Bosons with density-assisted hopping on the zigzag chain at filling 1

Each site of the infinite zigzag chain (short bonds join i to i + 1, and long bonds i to i + 2) holds any number of bosons, n = b†b. A site has 2 short bonds and 2 long bonds.
H = −Σ_short K_ij − ¼ Σ_long K_ij + Σ u_i, with K_ij = b_i†b_j + (1/8)b_i†(n_i + n_j)b_j + h.c. and u = (5/2)n(n − 1).
Bound e, the lowest energy per site at mean density ⟨n⟩ = 1.

Bounds and percentage ranges are rounded outwards (lower ends down, upper ends up), and the tail's coefficients down. Gaps and other percentages come from the printed numbers.

Anderson's bound writes H as a sum of overlapping cluster Hamiltonians h, each at least its lowest level. Single bonds need no chemical potential here. Each h conserves N = Σ n, so small N can be diagonalized (levels at or near the minimum are rounded down, to certified floors). For the tail of large N, h is bounded by a sum of one-site floors, since K_ij ≤ κ_i + κ_j with κ = (7/8)n + ¼n².
A short bond has h = −K₁₂ + 0.4(u₁ + u₂). On |1, 1⟩, |2, 0⟩ (symmetrized) it is [0, −9/4; −9/4, 2]. For N = 0…4 the lowest levels are 0, −1, −1.4623, −1.155, −0.124. For whole n the floor is 0.75n² − 1.875n ≥ 2n − 4.875 on each end, so h ≥ 2N − 9.75, which is at least 0.25 from N = 5 on.
A long bond has 1/4 times the h of a short bond.
So e ≥ −1.4623 − 0.3656 ≥ −1.828.

For the star of bonds around a site, let h be 0.57u − 0.17n at the centre, plus the mean of 0.36u + 0.14n − K over its 2 short neighbours, plus the mean of 0.07u + 0.11n − 0.25K over its 2 long neighbours. For N = 0…8 the lowest levels are 0, −0.789, −1.183, −1.367, −1.435, −1.4418, −1.385, −1.265, −1.084, and none is below −0.841 from there to N = 13. For whole n the floor is 1.1125n² − 2.68875n ≥ 0.3n − 1.87625 on the centre, 0.325n² − 0.8175n ≥ 0.3n − 0.935 on each of 2 tips and 0.05625n² − 0.14188n ≥ 0.3n − 0.86752 on each of 2 tips, so h ≥ 0.3N − 5.48129, which is at least −1.2813 from N = 14 on. The stars add up to H with u replaced by u + 0.08n, so e ≥ −0.08 − 1.4418 ≥ −1.522.

Trial states bound e from above. The best Gutzwiller product of one-site states that was found has probabilities P(0), P(1), … ≈ 0.225, 0.570, 0.186, 0.018, 0.001, <0.001, … with |⟨b⟩| = 0.93. From its unrounded amplitudes, on-site energy 1.23 and hopping −2.549 give e ≤ −1.319. Products of clusters of 2 sites, holding 1/2 of the short bonds, give −1.346. Matrix-product states of bond dimension 2, 4, 8 and 12 give −1.414, −1.433, −1.435 and −1.435.

In the table, a cluster's bonds first have equal weights within a class, each with its share of its ends. Then each u, n and bond gets its own weight. The chemical potential is optimized for every entry. Sectors up to the listed N (lower for a row's smaller clusters) are certified one by one, on symmetric states, which hold the lowest level by Perron–Frobenius. A double star is a bond and every bond that touches it. A star's rim is the bonds among its tips. 'With all neighbours' adds every adjacent site, and all bonds among them. Gaps from the reweighted bounds to −1.435 are relative to T = 2.53, the size of the hopping energy in the matrix-product state.
clusters | sites | N ≤ | states in the largest sector | e ≥ (equal) | e ≥ (reweighted) | gap | seconds
bonds | 2, 2 | 24 | 13 | −1.828 | −1.828 | 16% | 0.1
triangles | 3 | 8 | 25 | −1.644 | −1.643 | 8.2% | 0.06
two triangles on one bond | 4 | 10 | 146 | −1.566 | −1.558 | 4.9% | 0.1
stars | 5 | 13 | 756 | −1.529 | −1.522 | 3.4% | 0.4
stars with their rims | 5 | 13 | 1204 | −1.528 | −1.516 | 3.2% | 0.7
6 consecutive sites | 6 | 15 | 7752 | −1.507 | −1.492 | 2.3% | 2
double stars | 6, 7 | 21 | 148148 | −1.495 | −1.479 | 1.7% | 120
triangles with all neighbours | 7 | 17 | 50556 | −1.493 | −1.478 | 1.7% | 16
bonds with all neighbours | 6, 7 | 17 | 50556 | −1.499 | −1.478 | 1.7% | 18

Once averaged over the lattice's symmetries, a state has the same ⟨n⟩, ⟨u⟩ and ⟨K⟩ throughout each class, and reweighting exploits that. The optimum of the equally weighted triangles with all neighbours has these uncertified averages:
part | averages | its best share of the class's u or K
α: 2 sites of degree 4 | ⟨n⟩ = 1.00, ⟨u⟩ = 1.07 | 0.49
β: 1 site of degree 4 | ⟨n⟩ = 1.00, ⟨u⟩ = 1.06 | 0.27
γ: 2 sites of degree 3 | ⟨n⟩ = 1.01, ⟨u⟩ = 1.06 | 0.20
δ: 2 sites of degree 2 | ⟨n⟩ = 1.00, ⟨u⟩ = 0.96 | 0.04
2 short bonds α–β | ⟨K⟩ = 2.03 | 0.57
1 long bond α–α | ⟨K⟩ = 1.92 | 0.31
2 short bonds α–γ | ⟨K⟩ = 2.05 | 0.35
2 long bonds α–δ | ⟨K⟩ = 1.97 | 0.34
2 long bonds β–γ | ⟨K⟩ = 1.94 | 0.35
2 short bonds γ–δ | ⟨K⟩ = 2.07 | 0.08
After reweighting, ⟨u⟩ = 1.07 on sites, ⟨K⟩ = 2.05 on short bonds and ⟨K⟩ = 1.97 on long bonds. Leaving the weights of n, of u or of the bonds unoptimized gives −1.478, −1.493 or −1.491. With all weights free, also making equivalent sites agree on every P(n) up to n = 4 adds nothing visible. At the reweighted optimum (−1.478) the 7-site cluster has N = 7, and P(n) ≈ 0.201, 0.610, 0.177, 0.012, <0.001, … on a site of degree 4, against 0.205, 0.603, 0.179, 0.013, <0.001, … in the matrix-product state. Thus −1.478 ≤ e ≤ −1.435, and the Gutzwiller bound is too high by 4.5% to 6.3% of T.

With the hopping scaled by s, using reweighted 6 consecutive sites:
s | e ≥ | Gutzwiller e ≤ | its largest |⟨b⟩|
1/4 | −0.079 | 0.000 | 0
1/2 | −0.375 | −0.205 | 0.76
3/4 | −0.883 | −0.711 | 0.88
5/4 | −2.147 | −1.976 | 0.95
As e is concave in s, the true hopping energy at s = 1 is at least (−2.147 + 1.435)/0.25 = −2.848 and at most (−1.435 + 0.883)/0.25 = −2.208.